Quantum Max Cut on a triangulated polyhedron with 12 vertices, with weights

On 12 qubits, hᵢⱼ = (1 − SWAPᵢⱼ)/2 projects on a singlet. Bound the top eigenvalue λ of Σ w hᵢⱼ over the 30 edges:
w = 3 on 2–4, 2–6, 4–8, 5–11, 7–10, 10–11
w = 2 on 1–2, 1–4, 2–3, 3–4, 9–10, 9–11, 10–12, 11–12
w = 1 on 1–7, 2–5, 2–7, 3–5, 4–5, 4–7, 5–6, 5–8, 6–7, 6–10, 6–11, 6–12, 7–8, 8–9, 8–10, 8–11

Bounds are rounded outwards (lower ones down, upper ones up). Percentages come from the printed bounds, and the share of λ that the matching achieves is rounded down.

Any state's score bounds λ from below. A maximum cut, {1,2,5,8,10,12} | {3,4,6,7,9,11}, misses 1–2, 2–5, 3–4, 4–7, 5–8, 6–7, 6–11, 8–10, 9–11, 10–12, and scores 36/2 as a product state. Singlets on the matching 2–6, 4–8, 5–11, 7–10 leave 1/4 on the other edges, and score 12 + 38/4 = 21.5.

From above, a star of d edges has Σh ≤ (d+1)/2, so the positive parts of 2⟨h⟩ − 1 form a fractional matching. Its dual, yᵢ + yⱼ ≥ w with y = 2 on {2,4,10,11} and 1 on {5,6,7,8} (0 elsewhere), gives λ ≤ (50 + 12)/2 = 31.

Squares of Hermitian operators are nonnegative, and expand by h² = h and {hᵢⱼ, hᵢₖ} = (hᵢⱼ + hᵢₖ − hⱼₖ)/2. Images are under the 8 symmetries generated by (1 3)(5 7)(10 11), (2 4)(6 8)(9 12) and (1 9 3 12)(2 10 4 11)(5 6 7 8).
  (3 − (h₁,₂ + h₂,₃ + h₂,₄) − 2h₂,₆)² = 9 − 3(h₁,₂ + h₂,₃ + h₂,₄) − 5h₂,₆ − 0.5(h₁,₃ + h₁,₄ + h₃,₄) − (h₁,₆ + h₃,₆ + h₄,₆), weight 4, 4 images
  (8 − 3(h₁,₂ + h₂,₃) − 2h₂,₄ − (h₂,₅ + h₂,₇) − 4h₂,₆)² ≤ 64 − 22.5(h₁,₂ + h₂,₃) − 16h₂,₄ − 8.5(h₂,₅ + h₂,₇) − 28h₂,₆ − 3(h₁,₄ + h₃,₄) − 1.5(h₁,₇ + h₃,₅) − (h₄,₅ + h₄,₇) − 2(h₅,₆ + h₆,₇) (non-edges dropped), weight 7, 4 images
  (8 − 3(h₁,₂ + h₂,₃ + h₂,₄) − (h₂,₅ + h₂,₇) − 4h₂,₆)² ≤ 64 − 21(h₁,₂ + h₂,₃ + h₂,₄) − 8(h₂,₅ + h₂,₇) − 26h₂,₆ − 4.5(h₁,₄ + h₃,₄) − 1.5(h₁,₇ + h₃,₅ + h₄,₅ + h₄,₇) − 2(h₅,₆ + h₆,₇) (non-edges dropped), weight 15, 4 images
  (10 − 5h₁,₇ − (h₂,₇ + h₄,₇) − 2(h₆,₇ + h₇,₈) − 6h₇,₁₀)² ≤ 100 − 45h₁,₇ − 11(h₂,₇ + h₄,₇) − 21(h₆,₇ + h₇,₈) − 51h₇,₁₀ − 2.5(h₁,₂ + h₁,₄) − 0.5h₂,₄ − (h₂,₆ + h₄,₈) − 6(h₆,₁₀ + h₈,₁₀) (non-edges dropped), weight 5, 4 images
The weighted sum is ≥ 0, with constant 4×4×9 + 4×7×64 + 4×15×64 + 4×5×100 = 7776. Dropping non-edges, each coefficient of −h should reach 294w:
  8 edges like 1–2: 4×3 + 4×0.5 + 7×22.5 + 7×3 + 15×21 + 15×4.5 + 5×2.5 = 587.5, short by 0.5 each
  1–7, 3–5, 6–12, 8–9: 2×7×1.5 + 2×15×1.5 + 5×45 = 291, short by 3 each
  2–4, 10–11: 2×4×3 + 2×7×16 + 2×15×21 + 2×5×0.5 = 883
  8 edges like 2–5: 7×8.5 + 7×1 + 15×8 + 15×1.5 + 5×11 + 5×6 = 294
  2–6, 4–8, 5–11, 7–10: 4×5 + 7×28 + 15×26 + 2×5×1 + 5×51 = 871, short by 11 each
  5–6, 5–8, 6–7, 7–8: 2×7×2 + 2×15×2 + 2×5×21 = 298
Since h ≤ 1, λ ≤ (7776 + 60)/294 < 26.6531.

Diagonalization certifies 24.7404 ≤ λ ≤ 24.7405. Measured from the lower end, the stars are 25% off and these squares 7.7%. At level k of a hierarchy, a semidefinite program finds the best sum of squares of degree-k polynomials in Paulis or swaps:
  Pauli level 1 (15 moments): λ ≤ 31.2449, 26% off
  swap level 1 (243 moments): λ ≤ 24.9810, 0.97% off
  Pauli level 2 (243 moments, 0.1 s): λ ≤ 24.8588, 0.48% off

Uncertified ⟨h⟩ at swap level 1 (in brackets, the top eigenstate), for one edge of each symmetry class: 0.49 (0.50) on 1–2, 0.60 (0.55) on 1–7, 0.36 (0.26) on 2–4, 0.17 (0.18) on 2–5, 0.80 (0.84) on 2–6, 0.38 (0.36) on 5–6.

Total spin 6 scores 0. For each lower total spin S, the top eigenvalue, and its bound from swap level 1 with ⟨hS²⟩ = S(S+1)⟨h⟩ imposed:
  S = 5, irrep [11,1], dimension 12 − 1 = 11: x/2 ≈ 8.060, where x³ − 28x² + 225x − 540 = 0; bound 8.142
  S = 4, irrep [10,2], dimension 66 − 12 = 54: 15.922; bound 15.946
  S = 3, irrep [9,3], dimension 220 − 66 = 154: 20.164; bound 20.909
  S = 2, irrep [8,4], dimension 495 − 220 = 275: 23.681; bound 23.895
  S = 1, irrep [7,5], dimension 792 − 495 = 297: 24.335; bound 24.699
  S = 0, irrep [6,6], dimension 924 − 792 = 132: 24.740; bound 24.979
Only S = 0 has a bound reaching λ.

By the printed squares alone, the matching achieves 21.5/26.6531 ≥ 80.6% of λ.